Free energy of the Ising ferromagnet on the edge-decorated cubic lattice with two types of bond

The infinite edge-decorated cubic lattice has sites A, B, C and D in each cell (x,y,z). With a bare letter meaning cell 0, the bonds of type 1 are the translates of A–C, A–C(0,0,−1), B–C and B–C(−1,0,0); those of type 2 are the translates of C–D and C–D(0,−1,0). Each site has a spin + or −, and δᵢⱼ is 1 for equal spins and 0 otherwise. The Boltzmann weight has a factor (8/7)^δᵢⱼ for each bond of type 1 and 6^δᵢⱼ for each bond of type 2. Up to a shift of the energy's zero, that is H = −ΣJσᵢσⱼ with βJ₁ = 0.067 and βJ₂ = 0.896. Z sums these weights on a box of N sites with free boundaries. Bound p = lim (ln Z)/N, which is −βf per site.

Bounds are rounded outwards (lower ones down, upper ones up), and the gaps between them come from the printed numbers.

Give the states +, − independent probabilities (3/7, 4/7) on A and B; (1/27, 26/27) on C; (1/26, 25/26) on D. By Gibbs–Bogoliubov, p is at least any state's entropy plus its mean log weight, here 0.4218 + (107/189) ln(8/7) + 0.4637 ln 6, so p ≥ 1.3282.

Order the sites by z, then y, then x, then letter, and write the weight as a product of one factor W per site, which depends on that site and on a few earlier ones, its shield. Summing over the last site turns its W into a number R(shield), and so on backwards, so each site multiplies Z by between min R and max R. Moving a positive factor from some sites in one W to their translates in another leaves p unchanged, and can make R more even. Each site is numbered 0, and its shield 1, 2, … is the first k of its list, but always includes those before the semicolon, with which it interacts.
A: C(0,0,−1); D(0,−1,0), C(−1,0,0), D(1,−1,0), C(0,1,−1), D(−1,0,0), C(0,2,−1), C(0,3,−1), C(0,4,−1), C(0,5,−1)
B: C(−1,0,0); D(0,−1,0), A, D(1,−1,0), C(0,1,−1), D(−1,0,0), C(0,2,−1), C(0,3,−1), C(0,4,−1), C(0,5,−1)
C: B, A, D(0,−1,0); D(1,−1,0), C(0,1,−1), D(−1,0,0), C(0,2,−1), C(0,3,−1), C(0,4,−1), C(0,5,−1)
D: C; C(0,1,−1), D(−1,0,0), C(0,2,−1), D(1,−1,0), C(0,3,−1), C(0,4,−1), C(0,5,−1), C(1,1,−1), C(1,2,−1)
Shield states are listed up to reversing all spins.

With nothing moved, only the sites that interact with site 0 matter.
A: W = (8/7)^δ₀₁, and R = 8/7 + 1 = 15/7 always.
B: W = (8/7)^δ₀₁, and R = 8/7 + 1 = 15/7 always.
C: W = (8/7)^(δ₀₁ + δ₀₂) · 6^δ₀₃, so R(+++) = 384/49 + 1 = 433/49, R(++−) = 64/49 + 6 = 358/49, R(+−+) = R(+−−) = 48/7 + 8/7 = 8.
D: W = 6^δ₀₁, and R = 6 + 1 = 7 always.
Hence 15/7 × 15/7 × 358/49 × 7 ≤ e^(4p) ≤ 15/7 × 15/7 × 433/49 × 7, and 1.364 ≤ p ≤ 1.413.

At k = 2, move factors from 2,3 of C to 0,2 of A and 1,3 of C to 0,2 of B.
A: W = (8/7)^δ₀₁ · (11/10)^δ₀₂, so R(++) = 44/35 + 1 = 79/35, R(+−) = 8/7 + 11/10 = 157/70.
B: W = (8/7)^δ₀₁ · (11/10)^δ₀₂, so R(++) = 44/35 + 1 = 79/35, R(+−) = 8/7 + 11/10 = 157/70.
C: W = (8/7)^(δ₀₁ + δ₀₂) · 6^δ₀₃ · (10/11)^(δ₁₃ + δ₂₃), so R(+++) = 6.47664 + 0.82645 ≈ 7.3031, R(++−) = 1.3061 + 6.0000 = 7.3061, R(+−+) = R(+−−) = 6.23377 + 1.03896 ≈ 7.2727.
D: W = 6^δ₀₁, and R = 6 + 1 = 7 always.
Hence, rounding outwards, 157/70 × 157/70 × 7.2727 × 7 ≤ e^(4p) ≤ 79/35 × 79/35 × 7.3062 × 7, and 1.3863 ≤ p ≤ 1.3908.

Next, arbitrary moved factors are optimized for each side separately, the lower one by a local search. The upper bound is then the Markov entropy decomposition, which replaces the entropy per site by that of a site given its shield. Gaps are relative to Δ = p − 1.2079, the gain over uniformly random states, which is 0.181 at the midpoint of the best bounds.
k | shield states | p ≥ | p ≤ | gap/Δ | time
1 | 7 | 1.369 | 1.413 | 24% | 0.2 s
2 | 10 | 1.3866 | 1.3905 | 2.2% | 0.2 s
3 | 16 | 1.3872 | 1.3899 | 1.5% | 0.2 s
4 | 32 | 1.3875 | 1.3895 | 1.1% | 0.2 s
6 | 128 | 1.38823 | 1.38883 | 0.33% | 0.4 s
8 | 512 | 1.38844 | 1.38862 | 0.099% | 1 s
10 | 2,048 | 1.388490 | 1.388566 | 0.042% | 27 s

The Bethe approximation, 1.388522, is not excluded by the bounds. At k = 8, the upper bound is 1.413 with nothing moved, no better with one-site factors and 1.38862 with pairs, as with all factors.

The local distribution that attains the k = 10 upper bound has, uncertified, ⟨δᵢⱼ⟩ = 0.534 on type 1 and ⟨δᵢⱼ⟩ = 0.857 on type 2, against 0.566 and 0.927 in the product state. With the weight 6^(δᵢⱼ) changed to w^(δᵢⱼ), the bounds on p are these.
w | product state ≥ | k = 8 ≥ | k = 8 ≤
5/2 | 0.988 | 1.041942 | 1.041959
4 | 1.147 | 1.220262 | 1.220316
5 | 1.244 | 1.31139 | 1.31151
6 | 1.328 | 1.38844 | 1.38862
8 | 1.465 | 1.51402 | 1.51435
10 | 1.573 | 1.61429 | 1.61477
20 | 1.916 | 1.9373 | 1.9384